Freezing one spin at a time: a lower bound for a C₁₃H₁₃ anion with one hexagon in the Hubbard model

The neutral parent is C₁₃H₁₃, with the SMILES [CH2]C(=C)C=CC=C1C=CC=CC1=C. Its 13 carbons, numbered in that order, have one π orbital each, and the 13 bonds are 1–2–3, 4–5–…–13, 2–4 and 7–12. The Hamiltonian is H = −t Σ hᵢⱼ + U Σ nᵢ↑nᵢ↓, where hᵢⱼ = Σσ (c†ᵢσ cⱼσ + h.c.) hops along a bond. Here t = 1 and U = 2, so energies are in units of t.

We bound E₀, the lowest energy of this finite lattice model with 14 π electrons, from below using only 13×13 matrices.

Bounds are rounded outwards (lower ones down, upper ones up), unless marked “about”. Gaps and percentages come from the printed numbers.

The Hückel levels are ±2.238, ±1.893, ±1.414, ±1.244, ±0.903, ±0.210 and 0, so 14 free electrons close a shell below a gap of 0.210. Minimizing the one-body part and the interaction separately gives about −13.80. From above, the best determinant found, with Sᶻ = 1, gives −8.554 and a matrix-product state of bond dimension 200 gives E₀ ≤ −9.259, a correlation energy of 0.705.

Every multiplet has a state with seven electrons of each spin. Write H = H↑ + H↓, where H↑ has the up spins' one-body terms and half of the interaction. The down electrons don't move in H↑ (a Falicov–Kimball model), so its minimum is found by freezing them on seven atoms, raising those by 1, and filling the lowest seven levels. H↓ has the same minimum. There are 1,716 patterns, in 1,254 symmetry classes, and all were bounded in interval arithmetic in 0.1 s. These are the lowest eight and the highest two. A bond is cut if just one of its ends holds a frozen electron.

frozen on | equivalent patterns | bonds cut | moving electrons there | energy ≥
{2, 5, 7, 9, 11, 12, 13} | 1 | 10 | 2.37 | −5.0792
{2, 5, 7, 9, 10, 11, 13} | 1 | 11 | 2.40 | −5.0548
{2, 5, 7, 8, 9, 11, 13} | 1 | 11 | 2.42 | −5.0414
{2, 4, 5, 6, 8, 10, 12} | 1 | 10 | 2.43 | −5.0193
{2, 5, 6, 7, 9, 11, 13} | 1 | 11 | 2.43 | −5.0055
{2, 4, 5, 7, 9, 11, 13} | 1 | 11 | 2.45 | −4.9916
{2, 4, 6, 7, 8, 10, 12} | 1 | 9 | 2.46 | −4.9908
{2, 5, 7, 9, 10, 12, 13} | 1 | 10 | 2.49 | −4.9777
{1, 3, 4, 5, 6, 8, 13} | 1 | 7 | not unique | −4.2867
{1, 3, 4, 5, 6, 11, 13} | 1 | 7 | not unique | −4.2758

With {2, 5, 7, 9, 11, 12, 13} frozen, the filled levels are −1.647, −1.431, −1, −0.551, −0.450 and 0 (twice), and the next is 1.043. Before rounding, the filled levels add up to the table's first energy, so E₀ ≥ 2×(−5.0792) = −10.1584. That closes 80% of the distance from −13.80 to the upper bound and leaves 128% of the correlation energy.

Nothing yet makes the frozen and the moving electrons share one density, as the two spins do at Sᶻ = 0 in any multiplet. Adding Σ wᵢ(nᵢ↑ − nᵢ↓) to H↑ and subtracting it from H↓ leaves H unchanged, and keeps the halves mirror images. A moving electron now pays wᵢ and a frozen one −wᵢ. The table gives mean densities per spin and atom for the pattern above, each rounded on its own, and tuned values of w, with w₁ = 0.

equivalent atoms | frozen | moving | trial state | w
1, 3 | 0 | 0.86 | 0.52 | 0
2 | 1 | 0.35 | 0.52 | −0.16
4 | 0 | 0.76 | 0.57 | −0.08
5 | 1 | 0.31 | 0.53 | −0.14
6 | 0 | 0.74 | 0.57 | −0.08
7 | 1 | 0.34 | 0.54 | −0.14
8 | 0 | 0.71 | 0.53 | −0.12
9 | 1 | 0.31 | 0.54 | −0.12
10 | 0 | 0.70 | 0.53 | −0.13
11 | 1 | 0.31 | 0.53 | −0.1
12 | 1 | 0.51 | 0.53 | −0.15
13 | 1 | 0.24 | 0.58 | −0.02

lowest patterns now | bonds cut | filled levels' sum ≥ | Σw over the pattern | energy ≥
{2, 5, 6, 7, 9, 11, 13} | 11 | −5.6191 | −0.76 | −4.8591
{1, 4, 6, 7, 9, 11, 13} | 11 | −5.3966 | −0.54 | −4.8566
{1, 3, 5, 8, 10, 11, 12} | 9 | −5.4947 | −0.64 | −4.8547
{1, 4, 6, 8, 10, 11, 12} | 10 | −5.5143 | −0.66 | −4.8543
{1, 4, 6, 8, 10, 11, 13} | 10 | −5.3831 | −0.53 | −4.8531
{1, 4, 6, 8, 9, 11, 13} | 10 | −5.3730 | −0.52 | −4.8530

So E₀ ≥ 2×(−4.8591) = −9.7182, and the gap shrinks by 49%, to 65% of the correlation energy. For other U and electron numbers N the same steps give:

U | N | a lowest pattern at w = 0 | bonds cut | E₀ ≥ | with tuned w | E₀ ≤ (determinant)
−4 | 14 | {1, 3, 4, 6, 8, 10, 12} | 13 | −36.580 | −36.371 | −34.028
0.5 | 14 | {2, 5, 7, 9, 11, 12, 13} | 10 | −14.167 | −14.003 | −13.870
4 | 14 | {2, 5, 7, 9, 11, 12, 13} | 10 | −5.967 | −5.362 | −2.890
8 | 14 | {2, 5, 7, 9, 11, 12, 13} | 10 | 0.412 | 1.005 | 3.761
16 | 14 | {2, 5, 6, 7, 8, 10, 12} | 9 | 10.251 | 10.654 | 13.033
2 | 12 | {1, 3, 4, 6, 8, 10} | 10 | −12.159 | −11.719 | −10.554
2 | 16 | {2, 5, 7, 8, 9, 10, 11, 12} | 7 | −7.306 | −6.218 | −5.333